Second-order bounds on the dipole moment μ_z of the methaniminium ion

The methaniminium ion, H₂CNH₂⁺, has the twofold axis z pointing from C to N, and its two ends twisted by τ from the planar (yz) form. It has C–H = 1.10 Å, C–N = 1.28 Å, N–H′ = 1.03 Å, ∠HCN = 120°, ∠H′NC = 122° and τ = 0°. Ĥ is the Coulomb Hamiltonian of 8 electrons (8 more are frozen) in 9 orbitals: 1b₂² 5a₁² 2b₂² 1b₁² of Hartree–Fock (RHF) in cc-pVDZ, and the lowest 5 of the 6 virtual combinations closest to the STO-3G space. Its rounded integrals define a finite-basis problem, not the continuum one. Energies are in Eh, with totals counted from E(RHF) = −94.394 Eh. The Fock levels are 1b₂ −1.022 (48% on N), 5a₁ −0.963 (41% on C), 2b₂ −0.832, 1b₁ −0.777 (72% on N), 2b₁ −0.057 (72% on C), 3b₂ 0.239 (40% on H′), 6a₁ 0.246 (61% on H′), 7a₁ 0.310 (57% on H) and 4b₂ 0.506. Percentages are uncertified weights of orbitals on sets of like atoms and, below, of vectors in excitations i → a of the RHF determinant (only the largest are listed).

ψ is the lowest of 1408 ¹A₁ states (in C₂v), and A is the dipole moment μ_z, Σqz over all charges q, about the centre of nuclear charge (in D). Operators are projected on these states. Enclose ⟨A⟩ in ψ with a width quadratic in the error of the trial states φ: configuration interaction truncated by excitation rank. A sharp floor under the second level may be used. Bounds are rounded outwards. Widths are taken from the printed bounds; other table entries, intermediate steps and diagnostics use unrounded values.

As exceptions, shares of the width and ratios quoted in the text come from the printed numbers. The bound s on the sine of φ's angle to ψ is rounded up.

The one-electron matrix of A has the rounded eigenvalues −5.83, −5.14, −2.88, −2.77, 1.67, 3.05, 3.23, 5.7, 6.22, and the frozen electrons add −1.89. Filling the unrounded ones from either end with 4 pairs gives A₋ = −35.2 ≤ A ≤ A₊ = 34.6. The second ¹A₁ level (85% 1b₁ → 2b₁), rounded down, is β = 0.380. A verified Cholesky factorization of Ĥ − β plus a rank-one term proves that only ψ lies below it (this step needs the whole matrix, and is not timed below). Let E and a be the means in φ, r = (Ĥ − E)φ, σ = ‖r‖ and f = (A − a)φ. By Temple and Eckart, the sine of φ's angle to ψ is at most s = σ/√(σ² + (β − E)²).

For x ⊥ φ, subtracting [Ĥ, |x⟩⟨φ| − |φ⟩⟨x|] from A leaves ⟨A⟩ unchanged since ψ is an eigenstate (the hypervirial theorem). In φ, the mean becomes a′ = a − 2⟨r, x⟩ and the spread ρ = ‖f − Kx‖, where K is Ĥ − E projected off φ. Splitting ψ along and across φ then puts ⟨A⟩ between a′ ∓ 2sρ + s²(A∓ − a′ ∓ 2σ‖x‖), and solving Kx ≈ f removes the term linear in s.

CISDTQ5 has E = −0.0637 and σ = 0.008102, so s = 0.008102/√(0.008102² + 0.4437²) ≈ 0.0183. It has a = 0.5985, ‖f‖ = 5.255 and ⟨r, f⟩ = 1.99×10⁻⁵. On f, K has mean 0.64351 and root mean square 0.68149, so the best multiple is x = (0.64351/0.68149²) f = 1.39 f, with ρ = 5.255×√(1 − (0.64351/0.68149)²) ≈ 1.73. With x minimizing ρ among m vectors f, Kf, …:
m | ms | ρ | ‖x‖ | a′ | 2sρ | lower | upper
0 | – | 5.26 | 0 | 0.5985 | 0.192 | 0.39 | 0.81
1 | 4 | 1.73 | 7.28 | 0.5984 | 0.0632 | 0.52 | 0.68
2 | 7 | 0.945 | 8.57 | 0.5992 | 0.0345 | 0.552 | 0.646
4 | 11 | 0.307 | 9.36 | 0.5986 | 0.0112 | 0.575 | 0.622
8 | 16 | 0.0321 | 9.50 | 0.5987 | 0.00117 | 0.585 | 0.612
16 | 23 | 0.000150 | 9.50 | 0.5988 | 5.49×10⁻⁶ | 0.586 | 0.611

At m = 8 the bounds are 0.5987 − 0.00117 − 0.000333×(35.80 + 0.15) and 0.5987 + 0.00117 + 0.000333×(34.00 + 0.15). The two terms in ρ are then 8.7% of the width, against 91% at m = 0. The last x is 64% 1b₁ → 2b₁, 18% 2b₂ → 3b₂ and 4.5% 1b₁² → 2b₁², and its largest contributions to a′ − a are 4.9×10⁻⁵ (1b₂² 2b₂² 1b₁² → 2b₁² 3b₂² 4b₂²), 3.1×10⁻⁵ (1b₂² 5a₁ 2b₂ 1b₁² → 2b₁² 3b₂² 7a₁ 4b₂) and 2.6×10⁻⁵ (1b₂ 5a₁² 2b₂ 1b₁² → 2b₁² 3b₂ 7a₁² 4b₂).

Diagonalization gives 0.59877, from which these errors are counted. Each row uses the first m within 15% of its best width, and the last column divides its width by 0.517, the distance from RHF's 0.082 to the uncertified true 0.599 (A₋ or A₊ marks a bound no better than that):
φ | dimension | σ | s | error of a | of the last a′ | width at m = 0 | m used | lower | upper | relative width
RHF | 1 | 0.312 | 0.635 | −0.52 | 0.021 | 43 | 1 | −20 | 20 | 77
CISD | 73 | 0.0792 | 0.177 | −0.049 | −0.0020 | 6.0 | 4 | −0.8 | 1.9 | 5.2
CISDT | 289 | 0.0721 | 0.161 | −0.029 | −0.0023 | 5.3 | 4 | −0.6 | 1.7 | 4.4
CISDTQ | 737 | 0.0107 | 0.0242 | −0.00064 | −2.2×10⁻⁵ | 0.56 | 8 | 0.576 | 0.621 | 0.087
CISDTQ5 | 1144 | 0.00810 | 0.0183 | −0.00030 | −1.5×10⁻⁵ | 0.42 | 8 | 0.585 | 0.612 | 0.052
CISDTQ56 | 1357 | 0.000674 | 0.00152 | −1.5×10⁻⁶ | −6.2×10⁻⁸ | 0.033 | 16 | 0.59868 | 0.59885 | 0.00033

From CISD to CISDTQ56, s falls 120-fold, the plain width 180-fold and the corrected one 16000-fold. The RHF value, 0.081573, is first excluded by CISDTQ, and CISDTQ56 proves that correlation in this space raises ⟨A⟩ by 0.51710 to 0.51728 D. ⟨A⟩ is positive, as CISDTQ is the first to prove. Of the uncertified shift, 0.517, changes of occupation (chiefly 1b₂ −0.016, 2b₂ −0.019, 1b₁ −0.053, 2b₁ +0.053 and 3b₂ +0.015) supply 0.153. The other 0.364 is off-diagonal, A_pq times the density matrix, with its largest term from 1b₁–2b₁ (2×2.68×0.0642 ≈ 0.34).